Entropy of a sixteen-vertex model on the square lattice

Each edge of the infinite square lattice is empty (0) or carries a bond (1). A vertex has Boltzmann weight 1 with no bond, one bond or four bonds; and is otherwise forbidden. Bound κ = lim Z^(1/N), where Z sums these weights on a rectangle of N vertices, with the outgoing edges free. The entropy per vertex is ln κ.

Bounds are rounded outwards (lower ones down, upper ones up), and the gaps between them come from the printed numbers.

Let λₙ and μₙ be the growth factors of Z per row on an open strip and on a cylinder, with rows of n vertices. Building Z column by column instead uses a matrix S that is symmetric, because the weights are mirror symmetric. Rayleigh's principle for S, with half of a strip as trial vector, gives κ^(n−m) ≥ λₙ/λₘ for even m < n, and tr Sⁿ gives κⁿ ≤ μₙ for even n (Calkin–Wilf).

Each growth factor is the top eigenvalue of a transfer matrix T, in which a row stands for the n edges that lead to the next. Rows equivalent under spatial symmetry form one class. Entry (i, j) sums the weights of all rows of class j that can follow one of class i. Rows that are forbidden, or that nothing can follow, are left out.

With no vertices a row is one free edge, so λ₀ = 2.
Strip of 1, on 0, 1: T = [3 1; 1 1], so λ₁ = 2 + √2 ≈ 3.4142.
Strip of 2, on 00, 01, 11: T = [5 4 1; 2 2 0; 1 0 1] has the characteristic factor x² − 8x + 8, so λ₂ = 4 + 2√2 ≈ 6.8284.
Cylinder of 2, joined both ways round, on 00, 01, 11: T = [3 2 1; 1 1 0; 1 0 1], so μ₂ = 4.
Strip of 3, on 000, 001, 010, 011, 101, 111: T = [8 6 4 4 1 1; 3 3 2 1 1 0; 4 4 1 0 1 0; 2 1 0 1 0 0; 1 2 1 0 0 0; 1 0 0 0 0 1] maps (37, 15, 17, 7, 6, 3) to (491, 203, 231, 96, 84, 40), so 491/37 ≤ λ₃ ≤ 84/6. Numerically, λ₃ ≈ 13.397.
Cylinder of 3, on 000, 001, 011, 111: T = [4 6 3 1; 2 3 1 0; 1 1 0 0; 1 0 0 1] has the characteristic factor x³ − 8x² + 2x + 8, so μ₃ ≈ 7.5982.
Strip of 4, on 0000, 0001, 0010, 0011, 0101, 0110, 0111, 1001, 1011, 1111: T = [13 10 12 6 4 4 4 2 2 1; 5 5 5 1 3 2 1 1 1 0; 6 5 6 2 3 0 0 1 1 0; 3 1 2 3 0 0 0 0 1 0; 2 3 3 0 1 0 0 1 0 0; 4 4 0 0 0 1 0 1 0 0; 2 1 0 0 0 0 1 0 0 0; 2 2 2 0 2 1 0 1 0 0; 1 1 1 1 0 0 0 0 0 0; 1 0 0 0 0 0 0 0 0 1] maps (127, 53, 58, 24, 24, 29, 12, 22, 10, 5) to (3350, 1388, 1527, 632, 633, 771, 319, 575, 262, 132), so 575/22 ≤ λ₄ ≤ 771/29. Numerically, λ₄ ≈ 26.336.
Cylinder of 4, on 0000, 0001, 0011, 0101, 0111, 1111: T = [7 12 8 2 4 1; 3 6 2 2 1 0; 2 2 2 0 0 0; 1 4 0 1 0 0; 1 1 0 0 0 0; 1 0 0 0 0 1] maps (238, 105, 53, 47, 23, 17) to (3553, 1567, 792, 705, 343, 255), so 343/23 ≤ μ₄ ≤ 255/17. Numerically, μ₄ ≈ 14.931.
Cylinder of 6, on 000000, 000001, 000011, 000101, 000111, 001001, 001011, 001111, 010101, 010111, 011011, 011111, 111111: T = [18 48 30 18 18 12 24 12 2 6 3 6 1; 8 23 10 12 5 5 10 2 2 3 1 1 0; 5 10 7 2 2 2 4 1 0 0 1 0 0; 3 12 2 7 1 3 4 0 1 1 0 0 0; 3 5 2 1 2 0 0 0 0 1 0 0 0; 4 10 4 6 0 3 4 0 2 0 1 0 0; 2 5 2 2 0 1 2 0 0 0 0 0 0; 2 2 1 0 0 0 0 1 0 0 0 0 0; 1 6 0 3 0 3 0 0 1 0 0 0 0; 1 3 0 1 1 0 0 0 0 0 0 0 0; 1 2 2 0 0 1 0 0 0 0 0 0 0; 1 1 0 0 0 0 0 0 0 0 0 0 0; 1 0 0 0 0 0 0 0 0 0 0 0 1], so μ₆ ≈ 57.645.

Each eigenvalue lies between a Rayleigh quotient and the largest ratio (Tv)ᵢ/vᵢ of a positive vector (Collatz–Wielandt), and what follows uses those enclosures unrounded, or the exact values. The table takes the best m, and gives the least gap so far in ln κ over the entropy, Δ ≈ 0.676 per vertex.
n | m | κ ≥ | κ ≤ | gap/Δ | time
1 | 0 | 1.7071 | – | – | <0.01 s
2 | 0 | 1.8477 | 2.0000 | 12% | <0.01 s
3 | 2 | 1.9619 | – | 2.8% | <0.01 s
4 | 2 | 1.9638 | 1.9658 | 0.15% | <0.01 s
5 | 4 | 1.96540 | – | 0.030% | <0.01 s
6 | 4 | 1.965423 | 1.965445 | 0.0017% | <0.01 s
7 | 6 | 1.9654411 | – | 0.00029% | <0.01 s
8 | 6 | 1.96544143 | 1.96544169 | 2.0×10⁻⁵% | <0.01 s
9 | 8 | 1.965441633 | – | 4.3×10⁻⁶% | <0.01 s
10 | 8 | 1.9654416362 | 1.9654416393 | 2.3×10⁻⁷% | 0.01 s

Parity matters here: λ₂/λ₁ = 2.000 exceeds κ.

Altogether 0.6757169713 ≤ ln κ ≤ 0.6757169729. With activities exp(∓0.0001/2) for state 1, μ₁₀ gives κ ≤ 1.9654072797 and κ ≤ 1.9654760003. By convexity, with κ ≥ 1.9654416362, its share ρ of the edges obeys 0.174804 ≤ ρ ≤ 0.174841.